Bose–Bose mixture on the square bilayer at filling 1/2 + 1/2

Each site of the infinite square bilayer (one layer directly above the other) holds any number of bosons a and b, with n = n_a + n_b. A site has 4 in-plane bonds and 1 interlayer bond.
H = −Σ_in-plane K_ij − ½ Σ_interlayer K_ij + Σ u_i, with K_ij = a_i†a_j + ½b_i†b_j + h.c. and u = 6n_a(n_a − 1) + 6n_b(n_b − 1) + 6n_a n_b.
Bound e, the lowest energy per site at mean density ⟨n_a⟩ = 1/2 and ⟨n_b⟩ = 1/2.

Bounds and percentage ranges are rounded outwards (lower ends down, upper ends up). Gaps and other percentages come from the printed numbers.

Anderson's bound writes H as a sum of overlapping cluster Hamiltonians h, each at least its lowest level. A chemical potential handles the density: replacing u by v = u + 0.3n_a − 0.2n_b shifts e by 0.05. Each h conserves N = Σ n, so small N can be diagonalized (levels at or near the minimum are rounded down, to certified floors). For the tail of large N, h is bounded by a sum of one-site floors, since K_ij ≤ κ_i + κ_j with κ = n_a + ½n_b, and minimizing over the composition gives u ≥ (9/2)n² − 6n. Of the coefficients of n_a and n_b, the lower is used for n.
An in-plane bond has h = −K₁₂ + (2/9)(v₁ + v₂). On |a, b⟩, |ab, 0⟩ (symmetrized) it is [1/45, −3/2; −3/2, 61/45]. For N = 0…4 the lowest levels, with their (N_a, N_b), are 0, −0.933 (1, 0), −0.9526 (1, 1), −0.235 (2, 1), 1.279 (2, 2). For whole n the floor is n² − (34/15)n ≥ 3n − 6.8 on each end, so h ≥ 3N − 13.6, which is at least 1.4 from N = 5 on.
An interlayer bond has 1/2 times the h of an in-plane bond.
So e ≥ −0.05 + 2 × (−0.9526) + 1/2 × (−0.4763) ≥ −2.194.

Trial states bound e from above. The best Gutzwiller product of one-site states that was found has probabilities P(0), P(1), … ≈ 0.176, 0.655, 0.162, 0.007, <0.001, … with |⟨a⟩| = 0.61 and |⟨b⟩| = 0.56. From its unrounded amplitudes, on-site energy 1.357 and hopping −2.401 give e ≤ −1.044. Products of clusters of 2 sites, holding 1/4 of the in-plane bonds, give −1.064. Those of 3 sites, holding 1/3 of the in-plane bonds, give −1.072.

In the table, a cluster's bonds first have equal weights within a class, each with its share of its ends. Then each u, n_a, n_b and bond gets its own weight. The chemical potential is optimized for every entry. Sectors up to the listed N (lower for a row's smaller clusters) are certified one by one, on symmetric states, which hold the lowest level by Perron–Frobenius. Gaps from the reweighted bounds to −1.072 are relative to T = 2.41, the size of the hopping energy in the cluster product.
clusters | sites | N ≤ | states in the largest sector | e ≥ (equal) | e ≥ (reweighted) | gap | seconds
bonds | 2, 2 | 18 | 50 | −2.194 | −2.194 | 47% | 0.9
pairs of adjacent bonds of one class + interlayer bonds | 3, 2 | 8 | 117 | −1.779 | −1.758 | 28% | 0.4
4-rings | 4, 4 | 10 | 784 | −1.633 | −1.598 | 22% | 2

Once averaged over the lattice's symmetries, a state has the same ⟨n⟩, ⟨u⟩ and ⟨K⟩ throughout each class, and reweighting exploits that. The optimum of the equally weighted 4-rings has these uncertified averages:
part | averages | its best share of the class's u or K
α: 4 sites of degree 2 | ⟨n⟩ = 1.00, ⟨u⟩ = 1.090 | 0.78
4 in-plane bonds α–α | ⟨K⟩ = 1.20 | 0.87
β: 4 sites of degree 2 | ⟨n⟩ = 1.00, ⟨u⟩ = 1.011 | 0.22
2 in-plane bonds β–β | ⟨K⟩ = 1.30 | 0.13
2 interlayer bonds β–β | ⟨K⟩ = 0.92 | 1.00
After reweighting, ⟨u⟩ = 1.099 on sites, ⟨K⟩ = 1.20 on in-plane bonds and ⟨K⟩ = 1.20 on interlayer bonds. Leaving the weights of n, of u or of the bonds unoptimized gives −1.598, −1.626 or −1.632. With all weights free, also making equivalent sites agree on every P(n) up to n = 4 adds nothing visible. Thus −1.598 ≤ e ≤ −1.072, and the Gutzwiller bound is too high by 1.1% to 23% of T.

With the hopping scaled by s, using reweighted 4-rings:
s | e ≥ | Gutzwiller e ≤
1/4 | −0.106 | 0.000
1/2 | −0.437 | −0.078
3/4 | −0.960 | −0.487
5/4 | −2.296 | −1.674
3/2 | −3.031 | −2.350
2 | −4.560 | −3.786
As e is concave in s, the true hopping energy at s = 1 is at least (−4.56 + 1.072)/1 = −3.488 and at most (−1.072 + 0.106)/0.75 = −1.288.